Anticommutation bounds for the Kitaev–Ising model on a 10-site fragment of the honeycomb lattice

With Pauli matrices X, Y, Z on 10 sites, H is the sum of
−ZᵢZⱼ − 2XᵢXⱼ on i–j = 1–2, 3–5, 4–6, 7–8
−ZᵢZⱼ − 2YᵢYⱼ on i–j = 2–3, 5–7, 8–9
−3ZᵢZⱼ on i–j = 3–4, 6–8, 9–10
Bound its lowest eigenvalue E₀.

Bounds, including those on the stars' eigenvalues, are rounded outwards (lower ones down, upper ones up). Percentages come from the printed bounds.

The 17 terms alone give E₀ ≥ −7×1 − 7×2 − 3×3 = −30. If strings P anticommute in pairs, (Σ cP)² = Σ c². Split H into such groups, and add up their minima:
  −2X₁X₂ − Z₂Z₃ ≥ −√5
  −Z₃Z₅ − 2Y₅Y₇ ≥ −√5
  −2X₃X₅ − 2Y₂Y₃ − 3Z₃Z₄ ≥ −√17
  −2X₄X₆ − 3Z₆Z₈ ≥ −√13
  −2X₇X₈ − Z₈Z₉ ≥ −√5
  −2Y₈Y₉ − 3Z₉Z₁₀ ≥ −√13
  the 4 terms left, one by one, ≥ −4
So E₀ ≥ −4×1 − 3×√5 − √17 − 2×√13 ≥ −22.043.

Halving some terms between two groups does better:
  −Z₁Z₂ ≥ −1
  −2X₁X₂ − Z₂Z₃ ≥ −√5
  −Z₃Z₅ − Y₅Y₇ ≥ −√2
  −2X₃X₅ − 2Y₂Y₃ − 3Z₃Z₄ ≥ −√17
  −Z₄Z₆ ≥ −1
  −2X₄X₆ − 3Z₆Z₈ ≥ −√13
  −Z₇Z₈ − Y₅Y₇ ≥ −√2
  −X₇X₈ − Z₅Z₇ ≥ −√2
  −X₇X₈ − Z₈Z₉ ≥ −√2
  −2Y₈Y₉ − 3Z₉Z₁₀ ≥ −√13
So E₀ ≥ −2×1 − √5 − 4×√2 − √17 − 2×√13 ≥ −21.228.

Or split H into stars, each with half of each of one site's bonds. Their lowest eigenvalues are at least −1.5 for {1,10}, −2.001 for {2,5,7}, −2.95 for {3,8} and −2.303 for {4,6,9}, so E₀ ≥ −21.812.

From above, take a stabilizer state with Z₁Z₂ = X₁X₂ = Z₄Z₆ = Z₅Z₇ = Y₅Y₇ = Z₈Z₉ = Z₃Z₄ = Z₆Z₈ = Z₉Z₁₀ = +1. The other 8 terms average 0, as each anticommutes with one of these (Z₃Z₅ with Y₅Y₇, X₃X₅ with Z₅Z₇, X₄X₆ with Z₃Z₄, Z₇Z₈ with Y₅Y₇, X₇X₈ with Z₅Z₇, Z₂Z₃ with X₁X₂, Y₂Y₃ with Z₁Z₂, Y₈Y₉ with Z₆Z₈). So E₀ ≤ −3×3 − 2×2 − 4×1 = −17.

Diagonalization certifies −19.75838 ≤ E₀ ≤ −19.75837. Relative to that upper bound, the groups are 7.4% off, the stars 10% and the stabilizer state 14%. A moment bound minimizes ⟨H⟩ requiring only ⟨O†O⟩ ≥ 0, for O in the span of 1 and:
  the 30 single Paulis (89 moments after symmetry): no gain over −30
  the 17 terms, knowing only which anticommute (Lovász): E₀ ≥ −20.964, 6.1% off
  the terms, with their true products (131 moments): E₀ ≥ −20.964, 6.1% off
  + all strings on a site or bond (490 moments, 0.2 s): E₀ ≥ −20.095, 1.7% off
  + products of touching terms (796 moments, 0.4 s): E₀ ≥ −19.820, 0.31% off
  + products of any two terms (2010 moments, 4 s): E₀ ≥ −19.75934, 0.0049% off

Uncertified means of each type of term:
term | Lovász | last relaxation | a ground state
ZZ on 1–2, 3–5, 4–6, … | 0.831 | 0.849 | 0.849
XX | 0.658 | 0.506 | 0.506
ZZ on 2–3, 5–7, 8–9 | 0.714 | 0.722 | 0.722
YY | 0.514 | 0.399 | 0.398
ZZ on 3–4, 6–8, 9–10 | 0.794 | 0.862 | 0.862